Is Seidl's plan optimal for three electrons with a softened Coulomb repulsion?

On a continuous line, the unit cells from x = 0 to 6 have constant densities ρ = A 0.2, B 0.35, C 0.6, D 0.95, E 0.6, F 0.3. Pairs at distance d repel with w = 1/√(d² + 4). V is the least mean repulsion of any plan, a joint distribution of the 3 positions with density ρ.

Bounds on V are rounded outwards (lower ones down, upper ones up), and percentages come from the printed numbers. Numbers after “at least” are rounded down, and those after “within” up, as is the constant κ.

With ∫xρ = 9.8 and ∫x²ρ = 37.70, the mean d² of a pair is at most (37.70 − 96.04/3) ≈ 5.69, which would need a fixed centre of mass. As w is falling and convex in d², V ≥ 0.963.

The running totals of ρ are 0.2, 0.55, 1.15, 2.1, 2.7, 3. Seidl's plan puts particles where they reach t, t + 1 and t + 2, for t uniform in (0, 1), moving linearly through
t | positions | repulsion, at the unrounded positions
0 | 0, 2.75, 3.89 | 0.956
0.1 | 0.5, 2.92, 4 | 1.006
0.15 | 0.75, 3, 4.08 | 1.029
0.2 | 1, 3.05, 4.17 | 1.053
0.55 | 2, 3.42, 4.75 | 1.118
0.7 | 2.25, 3.58, 5 | 1.118
1 | 2.75, 3.89, 6 | 1.040
Integrating over t gives V ≤ 1.071833. The plan would be optimal if w were convex in d, but w is concave below d ≈ 1.41. The tangent at d = 2.55 stays under w down to 0, and using it on that stretch makes w convex and gives V ≥ 1.045659. The two differ because neighbours come within 1.09.

A plan on cell centres becomes a continuous one, with the same distances, when all particles slide together across their cells. This one gives V ≤ 1.083:
probability | cells | d | repulsion, rounded
0.1 | ADD | 3, 3, 0 | 0.277 + 0.277 + 0.500 = 1.054
0.1 | ADE | 3, 4, 1 | 0.277 + 0.224 + 0.447 = 0.948
0.35 | BDE | 2, 3, 1 | 0.354 + 0.277 + 0.447 = 1.078
0.15 | CCE | 0, 2, 2 | 0.500 + 0.354 + 0.354 = 1.208
0.3 | CDF | 1, 3, 2 | 0.447 + 0.277 + 0.354 = 1.078

For a lower bound, take any plan and round each coordinate up or down at random, independently and without bias, to a mesh of spacing h. That adds a variance of h²/6 on average, so if w″ ≤ κ the repulsion rises by at most κh²/6 for each pair, or κh²/2 in all. Here w″ peaks at d² = 6, and κ = 0.0253 suffices. Whatever the plan, each cell's weight goes equally to its ends, giving node occupations m. So for any potential u on the nodes, the rounded plan costs at least the mesh bound, Σmu + min(repulsion − Σu), minimized over all their configurations. For h = 1, with an optimal u rounded:
x = 0, 1, 2, 3, 4, 5, 6: m = 0.1, 0.275, 0.475, 0.775, 0.775, 0.45, 0.15; u = 0, 0.109, 0.262, 0.383, 0.38, 0.249, 0.104
Rounded down, Σmu is 0.8734 and the minimum is 0.1841, with particles at 2, 3 and 5.

Finer meshes, with upper bounds from sliding plans across cells of side h (the best of which stands for V in gap/V), give
h | nodes | mesh bound | κh²/2, rounded up | V ≥ | V ≤ | gap/V | time
1 | 7 | 1.057 | 0.013 | 1.044 | 1.083 | 3.7% | 0.01 s
1/2 | 13 | 1.0647 | 0.0032 | 1.0615 | 1.0719 | 0.97% | 0.01 s
1/4 | 25 | 1.06713 | 0.00080 | 1.06633 | 1.06870 | 0.22% | 0.01 s
1/8 | 49 | 1.06764 | 0.00020 | 1.06744 | 1.06809 | 0.061% | 0.03 s
1/16 | 97 | 1.067809 | 0.000050 | 1.067759 | 1.067918 | 0.015% | 0.1 s
1/32 | 193 | 1.067846 | 0.000013 | 1.067833 | 1.067875 | 0.0039% | 0.9 s

In the finest mesh plan, particles can coincide, and the centre of mass has variance 0.19, against 0.30 in Seidl's. A particle's mean distance to its nearest neighbour, by its cell, is (uncertified)
cell | A | B | C | D | E | F
Seidl's plan | 2.41 | 1.74 | 1.24 | 1.23 | 1.24 | 1.76
mesh plan | 2.59 | 2.10 | 0.78 | 0.91 | 1.22 | 2.14

The best of these bounds are 1.067833 ≤ V ≤ 1.067875, so Seidl's plan is too high by at least 0.37%. Changing the range in w = 1/√(d² + s), and taking the better of the mesh h = 1/16 and the bounds from Seidl's plan:
s | V ≥ | V ≤ | Seidl's plan | which is
0.25 | 1.6294 | 1.6295 | 1.6295 | optimal, as the tangent at d = 0.64 leaves w unchanged at all its distances
1 | 1.43581 | 1.43616 | 1.43616 | within 0.025%, but not proved optimal
9 | 0.81898 | 0.81906 | 0.82703 | too high by at least 0.97%
36 | 0.46809 | 0.46812 | 0.47106 | too high by at least 0.62%